Handy–Bessis bounds for the potential 6/r⁴ − 1/r + 2r (two dimensions, ℓ = 3)

A particle in two dimensions has H = ½p² + V(r), with V = 6/r⁴ − 1/r + 2r and ħ = m = 1. Its angular momentum is ℓ = 3. Bound the lowest level of this sector, E₀.

Bounds, including derived ones, are rounded outwards (lower ones down, upper ones up). Widths and widening factors come from the printed numbers.

The reduced radial function u obeys −0.5u″ + Uu = Eu, with U = 6r⁻⁴ + 4.375r⁻² − r⁻¹ + 2r, and vanishes at the origin faster than any power. The lowest state has no node, so μₜ = ∫rᵗu dr are the moments of a positive measure. For a test function h, (H − E)h = R with
  R = −0.5h″ + (2r − r⁻¹ + 4.375r⁻² + 6r⁻⁴ − E)h.
At E = E₀, ∫Ru dr = 0. Taking h = rᵗ for any integer t gives
  2μₜ₊₁ − Eμₜ − μₜ₋₁ − 0.125(2t + 5)(2t − 7)μₜ₋₂ + 6μₜ₋₄ = 0
With μ₀ = 1, in terms of E, μ₁, μ₋₁, μ₂ and μ₋₂,
  μ₋₄ = (8E − 16μ₁ + 8μ₋₁ − 35μ₋₂)/48
  μ₋₅ = (−328 − 72Eμ₁ + 315μ₋₁ + 128Eμ₋₁ + 144μ₂ + 128μ₋₂)/768
  μ₋₃ = (8 + 8Eμ₁ − 35μ₋₁ − 16μ₂)/48
  μ₋₆ = (64 − 88E + 176μ₁ + 64Eμ₁ − 1136μ₋₁ − 128μ₂ + 385μ₋₂ + 384Eμ₋₂)/2304

Their Hankel matrix must be positive, also when weighted by r. Where that fails, some h has R > 0, which the integral above forbids at E₀. At E = 5.5,
  h = r³ − 10r² + 31r − 28 + 4r⁻¹ + 4r⁻²
  h″ = 6r − 20 + 8r⁻³ + 24r⁻⁴
  R = 2r⁴ − 25.5r³ + 116r² − 215.125r + 97.25 + 155.625r⁻¹ − 208.5r⁻² + 195.5r⁻³ − 162.5r⁻⁴ + 24r⁻⁵ + 24r⁻⁶
R is positive for r > 0, with minimum 0.075 at r ≈ 1.95. As h > 0 too, the local energy E + R/h exceeds E, and E₀ > 5.5 (Barta).
At E = 5.6,
  h = r⁴ + 50r³ − 500r² + 1600r − 1985 + 1130r⁻¹ − 300r⁻² + 50r⁻³
  h″ = 12r² + 300r − 1000 + 2260r⁻³ − 1800r⁻⁴ + 600r⁻⁵
  R = 2r⁵ + 94.4r⁴ − 1281r³ + 5948.375r² − 12361.25r + 10094.5 + 2357r⁻¹ − 11034.375r⁻² + 13433.75r⁻³ − 12372.5r⁻⁴ + 6698.75r⁻⁵ − 1800r⁻⁶ + 300r⁻⁷
R is positive for r > 0, with minimum 1.2 at r ≈ 2.03. Also h > 0, so E₀ > 5.6.
At E = 6.7,
  h = r⁴ − 17r³ + 108r² − 312r + 406.7 − 224r⁻¹ + 30r⁻² + 10r⁻³
  h″ = 12r² − 102r + 216 − 448r⁻³ + 180r⁻⁴ + 120r⁻⁵
  R = 2r⁵ − 40.7r⁴ + 328.9r³ − 1332.225r² + 2772.425r − 2490.39 − 312.9r⁻¹ + 2470.3125r⁻² − 2725r⁻³ + 2471.45r⁻⁴ − 1360.25r⁻⁵ + 180r⁻⁶ + 60r⁻⁷
R is positive for r > 0, with minimum 0.085 at r ≈ 3.29. Here h changes sign at r ≈ 1.24 and 3.86. Kept only where h < 0, so that hR < 0, the test function is a trial state of energy below E, so E₀ < 6.7.
The table has the best bounds found as more moments are used, each with an exactly checked h. Diagonalization guides the search for E. The interval's width is relative to the first excitation energy in this sector, E₁ − E₀ ≈ 1.77.

moments | matrix size | E₀ | width | seconds
r⁻⁴ to r² | 4 | ≥ 4.94 | — | 0.01
r⁻⁵ to r³ | 5 | ≥ 4.94 | — | 0.02
r⁻⁶ to r⁴ | 6 | ≥ 5.63 | — | 0.03
r⁻⁷ to r⁵ | 7 | [5.70, 6.49] | 0.45 | 0.03
r⁻⁸ to r⁶ | 8 | [5.83, 6.15] | 0.18 | 0.04
r⁻⁹ to r⁷ | 9 | [5.93, 6.13] | 0.11 | 0.05
r⁻¹¹ to r⁹ | 11 | [5.980, 6.006] | 0.015 | 0.08
r⁻¹³ to r¹¹ | 13 | [5.9837, 5.9885] | 0.0027 | 0.1
r⁻¹⁵ to r¹³ | 15 | [5.9862, 5.98693] | 4.1×10⁻⁴ | 0.2
r⁻¹⁷ to r¹⁵ | 17 | [5.986741, 5.98685] | 6.2×10⁻⁵ | 0.2
r⁻²¹ to r¹⁹ | 21 | [5.9867795, 5.9867818] | 1.3×10⁻⁶ | 0.5

With moments from r⁻¹¹ to r⁹: leaving out the matrix weighted by r widens the interval to [5.88, 6.07], by a factor of 7.3.

E₀ is concave in the coefficient of r⁻¹ in V, with slope ⟨r⁻¹⟩. The same method gives E₀ ≥ 5.843551 at −1.3 and E₀ ≥ 6.1288244 at −0.7. The chords to E₀ ≤ 5.9867818 at −1 put ⟨r⁻¹⟩ in [0.4734, 0.4775], and diagonalization gives 0.4755.

Let E* be the lowest level for ℓ = 4. With test functions h,
  R = −0.5h″ + (2r − r⁻¹ + 7.875r⁻² + 6r⁻⁴ − E)h
  2μₜ₊₁ − Eμₜ − μₜ₋₁ − 0.125(2t + 7)(2t − 9)μₜ₋₂ + 6μₜ₋₄ = 0
  μ₋₄ = (8E − 16μ₁ + 8μ₋₁ − 63μ₋₂)/48
  μ₋₅ = (−1208 − 440Eμ₁ + 3465μ₋₁ + 384Eμ₋₁ + 880μ₂ + 384μ₋₂)/2304
  μ₋₃ = (8 + 8Eμ₁ − 63μ₋₁ − 16μ₂)/48
At E = 6.3,
  h = r³ − 10r² + 30r − 20.8 − 8r⁻¹ + 10r⁻²
  h″ = 6r − 20 − 16r⁻³ + 60r⁻⁴
  R = 2r⁴ − 26.3r³ + 122r² − 215.725r + 16.29 + 333.45r⁻¹ − 278.8r⁻² + 115r⁻³ − 76.05r⁻⁴ − 48r⁻⁵ + 60r⁻⁶
R is positive for r > 0, with minimum 0.097 at r ≈ 2.22. Also h > 0, so E* > 6.3.
At E = 7.5,
  h = r⁴ − 18r³ + 122r² − 380r + 544.3 − 346r⁻¹ + 70r⁻² + 10r⁻³
  h″ = 12r² − 108r + 244 − 692r⁻³ + 420r⁻⁴ + 120r⁻⁵
  R = 2r⁵ − 43.5r⁴ + 378r³ − 1655.125r² + 3728.85r − 3549.5 − 909.8r⁻¹ + 4859.3625r⁻² − 4803.75r⁻³ + 3597.05r⁻⁴ − 2057.25r⁻⁵ + 420r⁻⁶ + 60r⁻⁷
R is positive for r > 0, with minimum 0.20 at r ≈ 1.54. Here h changes sign at r ≈ 1.27 and 4.25, so E* < 7.5.
Moments from r⁻²¹ to r¹⁹ put E* in [6.7512212, 6.7512261], and E* − E₀ in [0.7644394, 0.7644466].